The second electron miniband of an InAs/InP superlattice with eight layers in 26 nm

At zero in-plane momentum, an electron's envelope u(z) has H = −(d/dz) p (d/dz) + V, with p = (38.1/m) meV nm² for a relative mass m. These model layers repeat without end:

layer | material | d (nm) | V (meV) | m
1 | InP | 2 | 600 | 0.08
2 | InAs | 5 | 0 | 0.023
3 | InP | 2 | 600 | 0.08
4 | InAs | 3 | 0 | 0.023
5 | InP | 3.5 | 600 | 0.08
6 | InAs | 5 | 0 | 0.023
7 | InP | 1.5 | 600 | 0.08
8 | InAs | 4 | 0 | 0.023

Enclose miniband 2 for all Bloch vectors, in meV.

All bounds are rounded outwards (lower ones down, upper ones up). Widths, gaps and percentages come from the printed bounds.

A free (Neumann) cut lets u jump, so it can only lower the levels. A hard (Dirichlet) one forces u = 0, and can only raise them. Neither leaves any dependence on the Bloch vector. Cutting all eight interfaces leaves boxes with levels V + p(jπ/d)², from j = 0 if free and j = 1 if hard. Here p ≈ 476.3, 1657, 476.3, 1657, 476.3, 1657, 476.3, 1657 and pπ²/d² ≈ 1175, 654, 1175, 1817, 384, 654, 2089, 1022. Rounded outwards, the free levels start 0, 0, 0 and the hard ones 654, 654, 984.

Cutting through the middles of layers 1, 3, 5 and 7 leaves four wells.

between layers | lowest free levels ≥ | lowest hard levels ≤
1 and 3 | 122.3, 629.5 | 184.0, 916.4
3 and 5 | 211.1 | 289.1
5 and 7 | 124.0, 626.2 | 181.1, 881.4
7 and 1 | 141.9 | 255.1

Sorted, these put miniband 2 in [124.0, 184.0] and miniband 3 above 141.9, which doesn't separate them.

Each level is certified by a count. A layer's solution with end values u and w gives ⟨H − E⟩ = a(u² + w²) − 2buw, where q = √(|E − V|/p), a = pq cot qd and b = pq/sin qd (hyperbolic if E < V). Adding these forms gives an exact Schur complement, a cyclic matrix in which neighbouring interfaces couple by −b (the last by +b if u is antiperiodic). So the levels below E number Σ ⌊qd/π⌋, over layers with E > V, plus that matrix's negative pivots (Wittrick–Williams).

By Floquet theory the bottom of miniband 2 is the second antiperiodic level. At E = 147, with p and q unrounded in the later columns:

layer | E − V | q | qd | a | b
1 | −453 | 0.9753 | 1.951 | 483.65 | 134.82
2 | 147 | 0.2979 | 1.489 | 40.22 | 495.10
3 | −453 | 0.9753 | 1.951 | 483.65 | 134.82
4 | 147 | 0.2979 | 0.894 | 396.70 | 633.15
5 | −453 | 0.9753 | 3.413 | 465.49 | 30.62
6 | 147 | 0.2979 | 1.489 | 40.22 | 495.10
7 | −453 | 0.9753 | 1.463 | 517.11 | 227.29
8 | 147 | 0.2979 | 1.192 | 196.65 | 531.21

From the interface before layer 1, the diagonal is 680.30, 523.87, 523.87, 880.35, 862.19, 505.71, 557.33, 713.76 and the corner entry 531.21. These rounded entries have pivots 680, 497, 30.8, 290, −518, 508, 74.3, 26.8, of the same signs as the exact ones, so the count is 0 + 1 = 1 and the bottom is above 147.

The top of miniband 2 is the second periodic level. At E = 148.7:

layer | E − V | q | qd | a | b
1 | −451.3 | 0.9735 | 1.947 | 482.88 | 135.08
2 | 148.7 | 0.2996 | 1.498 | 36.17 | 497.63
3 | −451.3 | 0.9735 | 1.947 | 482.88 | 135.08
4 | 148.7 | 0.2996 | 0.899 | 394.79 | 634.18
5 | −451.3 | 0.9735 | 3.407 | 464.63 | 30.76
6 | 148.7 | 0.2996 | 1.498 | 36.17 | 497.63
7 | −451.3 | 0.9735 | 1.460 | 516.45 | 227.56
8 | 148.7 | 0.2996 | 1.198 | 193.85 | 532.82

From the interface before layer 1, the diagonal is 676.73, 519.05, 519.05, 877.67, 859.42, 500.80, 552.62, 710.30 and the corner entry −532.82. These rounded entries have pivots 677, 492, 15.8, −276, 2316, 500, 57.7, −21.7, of the same signs as the exact ones, so the count is 0 + 2 = 2 and the top is below 148.7.

Bisecting on the same count gives the levels for each choice of cut:

cut at | bottom ≥ | top ≤ | excess over the last row's width | time
every interface | 0 | 654 | 4.2×10⁴% | –
every barrier | 124.0 | 184.0 | 3722% | 0.4 s
middle of layer 1 only | 133.3 | 161.4 | 1690% | 0.1 s on average
middle of layer 2 only | 143.7 | 206.1 | 3875% | –
middle of layer 3 only | 141.9 | 162.4 | 1206% | –
middle of layer 4 only | 145.60 | 150.50 | 212% | –
middle of layer 5 only | 146.71 | 149.26 | 62% | –
middle of layer 6 only | 147.0 | 195.0 | 2957% | –
middle of layer 7 only | 136.4 | 176.2 | 2435% | –
middle of layer 8 only | 137.1 | 150.5 | 754% | –
no cut | 147.06 | 148.63 | – | 0.1 s

The free cut in layer 1 loses about 14 at the bottom. Adding γu² just after it and subtracting γu² just before it changes nothing in the uncut crystal, but makes the bound 142.87 at γ = 280, 147.05 at γ = 550 and 142.65 at γ = 1100 meV nm. These γ are chosen from the uncut crystal's edge state, as about half, once and twice its p(du/dz)/u ≈ 554 there.

With no cut, the bottom is also at most 147.07 and the top at least 148.62, so the width lies in [1.55, 1.57]. Miniband 1 ends in [133.24, 133.25], so the gap below lies in [13.81, 13.83]. Miniband 3 starts in [209.86, 209.87], so the gap above lies in [61.23, 61.25].